Building a superpotential for a potential that changes its power in four dimensions, one function at a time

In the continuum in four dimensions, H = −∇² + V(r) (ħ = 1, mass ½), with V(r) = 4(1 + r²)^(3/2). Bound the lowest level E with ℓ = 0 and with ℓ = 2 by factorizing H. Errors are relative to the kinetic energy.

Bounds are rounded outwards (lower ones down, upper ones up); bounds on L may have an extra margin. Errors come from the printed numbers, unless stated otherwise; those marked "under" are worst cases, rounded up.

For ℓ = 0 and any φ(r), let A = d/dr − 3/(2r) + φ. On reduced radial functions H = A†A + L, where L = V + φ′ + 3φ/r − φ², so E ≥ inf L (Barta), as A†A ≥ 0. If the solution of Au = 0 has a finite norm and energy, it gives the upper bound ⟨L⟩. Maximizing inf L is a convex problem. Of 33 candidate terms, each step adds the one that does best and can be rounded and proved in interval arithmetic, with near ties going to the shorter formula. A few of the others, picked by rank, are compared with it, using unrounded and uncertified optima. The tables give each step's bounds, L at a few radii, and the time to round and prove the lower bound. Errors are measured from the middle of the node count's interval.

1. Alone, r leaves an error of 4.7%. Using r/√(4 + r²) instead would make it 2.6 times as large, and using r/(4 + r²) instead would make it 4.1 times as large. With φ = 2.8r, L = 11.2 − 7.84r² + 4(1 + r²)^(3/2) ≥ 14.57, tightest at r ≈ 0.84. Here u = r^(3/2) exp(−1.4r²).
2. Adding r e^(−0.25r²) removes 99% of the error. That gain would be 97% as large with r/√(4 + r²), under 1% with e^(−r) and under 1% with a constant. With φ = 3.59r − 0.8801r e^(−0.25r²), L = 14.36 − 12.8881r² + 4(1 + r²)^(3/2) − 3.5204e^(−0.25r²) + 6.759168r²e^(−0.25r²) − 0.77457601r²e^(−0.5r²) ≥ 14.8374, tightest at r ≈ 0.47 and 1.1. Here u = r^(3/2) exp(−1.795r² − 1.7602e^(−0.25r²)).
3. Adding r/(4 + r²) removes 21% of the error. That gain would be 95% as large with r e^(−r²), under 1% with e^(−r) and under 1% with a constant. With φ = 3.57r − 1.02r e^(−0.25r²) + 0.6486r/(4 + r²), L = 14.28 − 12.7449r² + 4(1 + r²)^(3/2) + 2.5944/(4 + r²) − 4.631004r²/(4 + r²) − 1.71788196r²/(4 + r²)² − 4.08e^(−0.25r²) + 7.7928r²e^(−0.25r²) + 1.323144r²e^(−0.25r²)/(4 + r²) − 1.0404r²e^(−0.5r²) ≥ 14.838, tightest at r ≈ 0.65 and 1.2.
4. Adding r e^(−r²) removes 85% of the error. That gain would be 98% as large with r/√(4 + r²). With φ = r − 7.6875r e^(−0.25r²) + 41.0607r/(4 + r²) − 0.86761r e^(−r²), φ′ = 1 + 3.84375(r² − 2)e^(−0.25r²) − 41.0607(2 + r)(r − 2)/(4 + r²)² + 0.86761(2r² − 1)e^(−r²) and L ≥ 14.8399, tightest at r ≈ 0.42, 0.87 and 1.4.
5. Adding r/√(4 + r²) removes 75% of the error. That gain would be 2.2% as large with r/(1 + r²). With φ = 5.6r − 1.2r e^(−0.25r²) + 15.494r/(4 + r²) − 0.2238r e^(−r²) − 10.6789r/√(4 + r²), φ′ = 5.6 + 0.6(r² − 2)e^(−0.25r²) − 15.494(2 + r)(r − 2)/(4 + r²)² + 0.2238(2r² − 1)e^(−r²) − 42.7156/(4 + r²)^(3/2) and L ≥ 14.840156, tightest at r ≈ 1.0.

A validated node count gives 14.84023940 < E < 14.84023941, with a kinetic energy near 5.81.
step | lower | error | upper | error | L(0.2) | L(0.49) | L(0.76) | L(1.1) | L(2) | time
1 | 14.57 | 4.7% | 14.857 | 0.29% | 15.13 | 14.84 | 14.60 | 14.86 | 24.56 | 5 ms
2 | 14.8374 | 0.049% | 14.840256 | 0.00029% | 14.8388 | 14.8375 | 14.8388 | 14.8375 | 15.761 | 20 ms
3 | 14.838 | 0.039% | 14.8402472 | 0.00013% | 14.8461 | 14.8393 | 14.8384 | 14.8387 | 15.570 | 50 ms
4 | 14.8399 | 0.0058% | 14.8402411 | 0.000029% | 14.84009 | 14.83994 | 14.83995 | 14.84016 | 15.266 | 80 ms
5 | 14.840156 | 0.0014% | 14.840239416 | under 3×10⁻⁷% | 14.840715 | 14.840193 | 14.840222 | 14.840177 | 14.8769 | 0.1 s

Refitting without one term multiplies the final unrounded error by 5.6 (r), 1.8 (r e^(−0.25r²)), 11 (r/(4 + r²)), 5.0 (r e^(−r²)) and 4.6 (r/√(4 + r²)). At step 5 the dual optimum (uncertified), the lowest-energy distribution that these terms can't rule out, puts probabilities 0.5461, 0.4266 and 0.0273 at r ≈ 0.5538, 1.033 and 1.562. Its ⟨r⟩ ≈ 0.786 and ⟨V⟩ ≈ 9.03 compare with the true 0.782 and 9.03.

For ℓ = 2, L = V + φ′ + 7φ/r − φ².

1. Alone, r leaves an error of 3.3%. Using r/√(25 + r²) instead would make it 1.4 times as large, and using r/(25 + r²) instead would make it 1.8 times as large. With φ = 3r, L = 24 − 9r² + 4(1 + r²)^(3/2) ≥ 26.24, tightest at r ≈ 1.1. Here u = r^(7/2) exp(−1.5r²).
2. Adding r e^(−0.25r²) removes 96% of the error. That gain would be 96% as large with r/√(4 + r²). With φ = 3.63r − 0.8006r e^(−0.25r²), L = 29.04 − 13.1769r² + 4(1 + r²)^(3/2) − 6.4048e^(−0.25r²) + 6.212656r²e^(−0.25r²) − 0.64096036r²e^(−0.5r²) ≥ 26.634, tightest at r ≈ 0.18 and 1.2. Here u = r^(7/2) exp(−1.815r² − 1.6012e^(−0.25r²)).
3. Adding r e^(−0.04r²) removes 88% of the error. That gain would be 99.8% as large with r/√(25 + r²). With φ = 4.85r − 0.52r e^(−0.25r²) − 1.494r e^(−0.04r²), L = 38.8 − 23.5225r² + 4(1 + r²)^(3/2) − 11.952e^(−0.04r²) + 14.61132r²e^(−0.04r²) − 2.232036r²e^(−0.08r²) − 4.16e^(−0.25r²) + 5.304r²e^(−0.25r²) − 1.55376r²e^(−0.29r²) − 0.2704r²e^(−0.5r²) ≥ 26.6496, tightest at r ≈ 0.90 and 1.5.

A validated node count gives 26.6517288 < E < 26.6517289, with a kinetic energy near 12.4.
step | lower | error | upper | error | L(0.5) | L(0.82) | L(1.1) | L(1.4) | L(2) | time
1 | 26.24 | 3.3% | 26.681 | 0.24% | 27.34 | 26.60 | 26.25 | 26.73 | 32.72 | 10 ms
2 | 26.634 | 0.14% | 26.65196 | 0.0019% | 26.637 | 26.640 | 26.636 | 26.648 | 27.493 | 30 ms
3 | 26.6496 | 0.017% | 26.6517308 | 0.000016% | 26.6628 | 26.6501 | 26.6510 | 26.6506 | 26.7470 | 50 ms

At step 3 the dual optimum (uncertified), the lowest-energy distribution that these terms can't rule out, puts probabilities 0.687 and 0.313 at r ≈ 0.935 and 1.49. Its ⟨r⟩ ≈ 1.11 and ⟨V⟩ ≈ 14.3 compare with the true 1.10 and 14.3.

These factorizations alone put the excitation energy between 11.8093 and 11.8116.